Positive kernels for the spin-½ chain with Ising couplings (1/r)(1/2)^(r − 1) and a transverse field

Each site n ∈ ℤ has a spin Sₙ of length ½ (ħ = 1), and

H = Σₙ Σᵣ J(r) SˣₙSˣₙ₊ᵣ + Σₙ [−0.5 Sᶻₙ],

with J(r) = (1/r)(1/2)^(r − 1) for every r ≥ 1. Bound the ground-state energy per site, e, with no cut-off on the range.

Bounds are rounded outwards (lower ones down, upper ones up), and each term of a lower bound, such as the self-energy, is rounded down. Gaps and percentages come from the printed numbers.

For a block of ℓ adjacent spins with total spin T, let Q(ℓ) = (Tˣ)² ≥ 0. Summed over positions, it holds each pair at distance r < ℓ with weight 2(ℓ − r), and each (Sˣₙ)² with weight ℓ. Since J = 1, 1/4, 1/12, 1/32, 1/80, 1/192, … is convex, the numbers a(ℓ) = [J(ℓ − 1) − 2J(ℓ) + J(ℓ + 1)]/2 are positive: a(4) = 1/60, a(5) = 11/1920, a(6) ≈ 0.00216, a(7) ≈ 0.000860, …. Per site, the sum of a(ℓ)Q(ℓ) over ℓ ≥ 4 is ½G(0) (Sˣₙ)² + Σᵣ G(r) SˣₙSˣₙ₊ᵣ, where G equals J for r ≥ 3 and continues inwards along a straight line, G(2) = 13/96, G(1) = 3/16 and G(0) = 23/96. G is called a positive kernel because this operator is nonnegative. Odd blocks have half-integer spin and Q ≥ 1/4, so it is even at least (1/4)[a(5) + a(7) + …] ≥ 0.0016.

Taking that operator out of H leaves J − G = 13/16 at r = 1 and 11/96 at r = 2, the short-range terms, and the self-energy −(23/192) (Sˣₙ)² = −23/768. Apart from that constant, this is the sum of the translates of

K = (13/32) (Sˣ₁Sˣ₂ + Sˣ₂Sˣ₃) + (11/96) Sˣ₁Sˣ₃ − (1/6) (Sᶻ₁ + Sᶻ₂ + Sᶻ₃),

and so at least K's lowest level per site. The sectors of K begin at −0.3013 for even parity of the number of steps down from all spins up and −0.227 for odd. So e ≥ −0.3013 − 0.03 + 0.0016 = −0.3297.

A matrix-product state of bond dimension 16, with blocks of over 49 spins bounded piecewise by Cauchy–Schwarz, gives e ≤ −0.30143. It has ⟨Q(4)⟩ = 0.50, ⟨Q(5)⟩ = 0.62, ⟨Q(6)⟩ = 0.71, ⟨Q(7)⟩ = 0.81 and ⟨Q(12)⟩ = 1.30. Its Σ a(ℓ)[⟨Q(ℓ)⟩ − min Q(ℓ)] over 4 ≤ ℓ ≤ 49 is 0.013, which is 46% of the gap from −0.30143 down to −0.3297.

Using only blocks with ℓ ≥ 6 gives G(0), …, G(4) ≈ 0.0490, 0.0417, 0.0344, 0.0271, 0.01979, so J − G ≈ 0.9583, 0.2156, 0.0562, 0.0115. Sharing each remaining term unevenly among its copies on five spins gives

K = 0.235 Sˣ₁Sˣ₂ + 0.24415 Sˣ₂Sˣ₃ + 0.24415 Sˣ₃Sˣ₄ + 0.235 Sˣ₄Sˣ₅ + 0.105 Sˣ₁Sˣ₃ + 0.0056 Sˣ₂Sˣ₄ + 0.105 Sˣ₃Sˣ₅ + 0.0281 Sˣ₁Sˣ₄ + 0.0281 Sˣ₂Sˣ₅ + 0.0115 Sˣ₁Sˣ₅ − 0.005 Sᶻ₁ − 0.245 Sᶻ₂ − 0.245 Sᶻ₄ − 0.005 Sᶻ₅.

The sectors of K begin at −0.29904 for even parity and −0.29904 for odd. So e ≥ −0.2991 − 0.0062 (self-energy) + 0.0002 (odd blocks) − 0.0001 (rounding of the couplings) = −0.3052.

Below, couplings that fit in a cluster are bounded by minimizing over density matrices with equal left and right marginals. The longer ones are each set to their least value, −0.25 J(r), or absorbed in a kernel that equals J at those distances. It is the straight line, or an optimized one that may hold any squares of weighted sums of 25 adjacent spins and reweight the odd blocks. A gap is the distance to −0.30143 as a fraction of |e| ≈ 0.30143.

spins | ΣJ beyond the cluster | bond by bond | gap | straight line | gap | optimized | gap | its time
3 | 0.14 | −0.339 | 12% | −0.318 | 5.5% | −0.314 | 4.2% | 0.1 s
4 | 0.053 | −0.322 | 6.8% | −0.3092 | 2.6% | −0.3086 | 2.4% | 0.1 s
5 | 0.022 | −0.3073 | 1.9% | −0.3049 | 1.2% | −0.3036 | 0.72% | 0.1 s
6 | 0.0092 | −0.3051 | 1.2% | −0.3032 | 0.59% | −0.3030 | 0.52% | 0.2 s
7 | 0.0040 | −0.3025 | 0.35% | −0.30225 | 0.27% | −0.30192 | 0.16% | 0.8 s

Altogether −0.30192 ≤ e ≤ −0.30143. The lower bound comes from the table's optimized entry for seven spins, by a separate certificate that is not printed. On seven spins the optimized kernel leaves a gap of 0.00049, 2.2 times smaller than the 0.00107 from bounding far bonds one by one. The kernels there, and the uncertified means of SˣₙSˣₙ₊ᵣ, are:

r | J | straight-line G | optimized G | mean with the optimized G | in the trial state
0 | – | 0.0110 | 0.0046 | – | –
1 | 1.0 | 0.0098 | 0.0025 | −0.108 | −0.105
2 | 0.25 | 0.0085 | 0.0013 | 0.055 | 0.048
3 | 0.083 | 0.0073 | 0.0008 | −0.041 | −0.028
4 | 0.031 | 0.0060 | 0.0007 | 0.040 | 0.016
5 | 0.013 | 0.0047 | 0.0009 | −0.052 | −0.010
6 | 0.0052 | 0.0035 | 0.0015 | 0.094 | 0.006